Glauber dynamics of the three-state Potts model on the square lattice

Every site of the square lattice (each site has 4 neighbours) has a colour a, b or c. A configuration's weight has a factor 5/3 per bond with equal colours and 1/2 per a. At rate 1 each site is redrawn given the rest. Bound the generator's least nonzero decay rate Δ, for all large periodic systems whose sides are multiples of 6 cells.

All bounds and ranges are rounded outwards (lower limits down, upper ones up). The percentage width comes from the printed bounds.

Dobrushin's bound. A one-site difference between two coupled copies heals at rate 1. It spreads to a neighbour no faster than its influence, the total variation by which it changes that neighbour's law. So Δ ≥ 1 − Σ influence. Throughout, outside neighbours are treated as independent, even if shared or adjacent, which only adds cases. A site's law, as one neighbour (the partner) changes, with one row for each value of its odds, up to symmetry:
other neighbours | odds a:b:c without the partner | odds if the partner is a, b, c | influence (decimals rounded up)
aaa | 125:54:54 | 625:162:162, 125:90:54, 125:54:90 | 0.1940
aab | 25:30:18 | 125:90:54, 25:50:18, 5:6:6 | 0.2031
abc | 1:2:2 | 5:6:6, 3:10:6, 3:6:10 | 4/19
abb | 15:50:18 | 25:50:18, 45:250:54, 3:10:6 | 1260/6631
bbc | 9:50:30 | 3:10:6, 27:250:90, 9:50:50 | 0.2225
bbb | 27:250:54 | 45:250:54, 81:1250:162, 27:250:90 | 0.1561
With the largest influences rounded up, 1 − (4·0.2225) gives Δ ≥ 0.11.

Pairs. Minus the generator is a sum H of projectors hₓ = 1 − (conditional average over site x), which commute unless adjacent, so H² ≥ H + Σ{h,h′} over bonds. Also {h,h′} ≥ −c(h + h′), with c the two sites' maximal correlation given the rest. The largest distinct values:
their odds without each other | joint weights | c²
25:30:18, 25:30:18 | [[625,450,270], [450,900,324], [270,324,324]] | 0.04013
15:50:18, 9:50:30 | [[675,2250,1350], [1350,12500,4500], [486,2700,2700]] | 0.03905
1:2:2, 1:2:2 | [[5,6,6], [6,20,12], [6,12,20]] | 16/361
1:2:2, 9:50:30 | [[45,150,90], [54,500,180], [54,300,300]] | 0.04592
9:50:30, 9:50:30 | [[81,270,162], [270,2500,900], [162,900,900]] | 0.04762
9:50:30, 9:30:50 | [[27,54,90], [90,500,500], [54,180,500]] | 0.04747
So c ≤ 0.2183. Then 1 − (4·0.2183) gives Δ ≥ 0.1268.

The coefficient of h may depend on the other sites, which h leaves alone. An exact check shows {h,h′} + ah + a′h′ ≥ 0 with these a, listed by the site's odds without its partner, for partner a, b, c:
125:54:54 → 0.206, 0.181, 0.181; 25:30:18 → 0.214, 0.222, 0.137; 27:250:54 → 0.172, 0.206, 0.134; 27:54:250 → 0.172, 0.134, 0.206; 25:18:30 → 0.214, 0.137, 0.222; 15:50:18 → 0.19, 0.217, 0.158; 1:2:2 → 0.274, 0.199, 0.199; 15:18:50 → 0.19, 0.158, 0.217; 9:50:30 → 0.268, 0.23, 0.206; 9:30:50 → 0.268, 0.206, 0.23
Over its bonds, a site's a add up, for example, to 2·0.222 + 2·0.19 = 0.824 amid aabb; 0.137 + 0.137 + 2·0.274 = 0.822 amid aabc; 0.158 + 2·0.199 + 0.268 = 0.824 amid abbc; 2·0.199 + 0.158 + 0.268 = 0.824 amid abcc; 0.134 + 3·0.23 = 0.824 amid bbbc; 2·0.206 + 2·0.206 = 0.824 amid bbcc; 0.134 + 3·0.23 = 0.824 amid bccc. The largest possible sum is 0.824, so Δ ≥ 0.176.

Clusters. A semidefinite program shares the products in H² among the bonds and the connected sets of k sites, so that each set's Σb{h,h′} + Σah is ≥ 0 for every boundary. Then Δ ≥ 1 − Σa, summed over the sets that contain a site.
k | shapes | boundary cases | Δ ≥ (each a constant) | Δ ≥ (each a depends on the neighbours) | unknowns in the latter | seconds
2 | 1 | 55 | 0.127 | 0.178 | 30 | 0.07
3 | 1 | 385 | 0.128 | 0.194 | 98 | 7
Without the positive products of non-neighbours, k = 3 gives 0.189.

Upper bound. Δ ≤ ⟨H²⟩/⟨H⟩ for any test function. Take Σεₓuₓ, with u = 0, 1, −1 on a, b, c and ε of one sign. With dₓ = hₓuₓ, the ratio is 1 + 2Σ_bonds Re(ε*ε′)⟨dd′⟩/Σ_sites |ε|²⟨d²⟩. Each average lies between its extremes over all boundary conditions of a surrounding patch:
patch | ⟨d²⟩ | ⟨dd′⟩ | Δ ≤
8 sites (0.02 s) | 0.639 to 0.755 | −0.153 to −0.114 | 0.397
10 sites (0.05 s) | 0.659 to 0.738 | −0.149 to −0.119 | 0.356
12 sites (0.3 s) | 0.671 to 0.734 | −0.145 to −0.124 | 0.325
Per cell, the last is 1 + (−4·0.124)/(0.734). So 0.194 ≤ Δ ≤ 0.325, a width of 40% of the upper bound.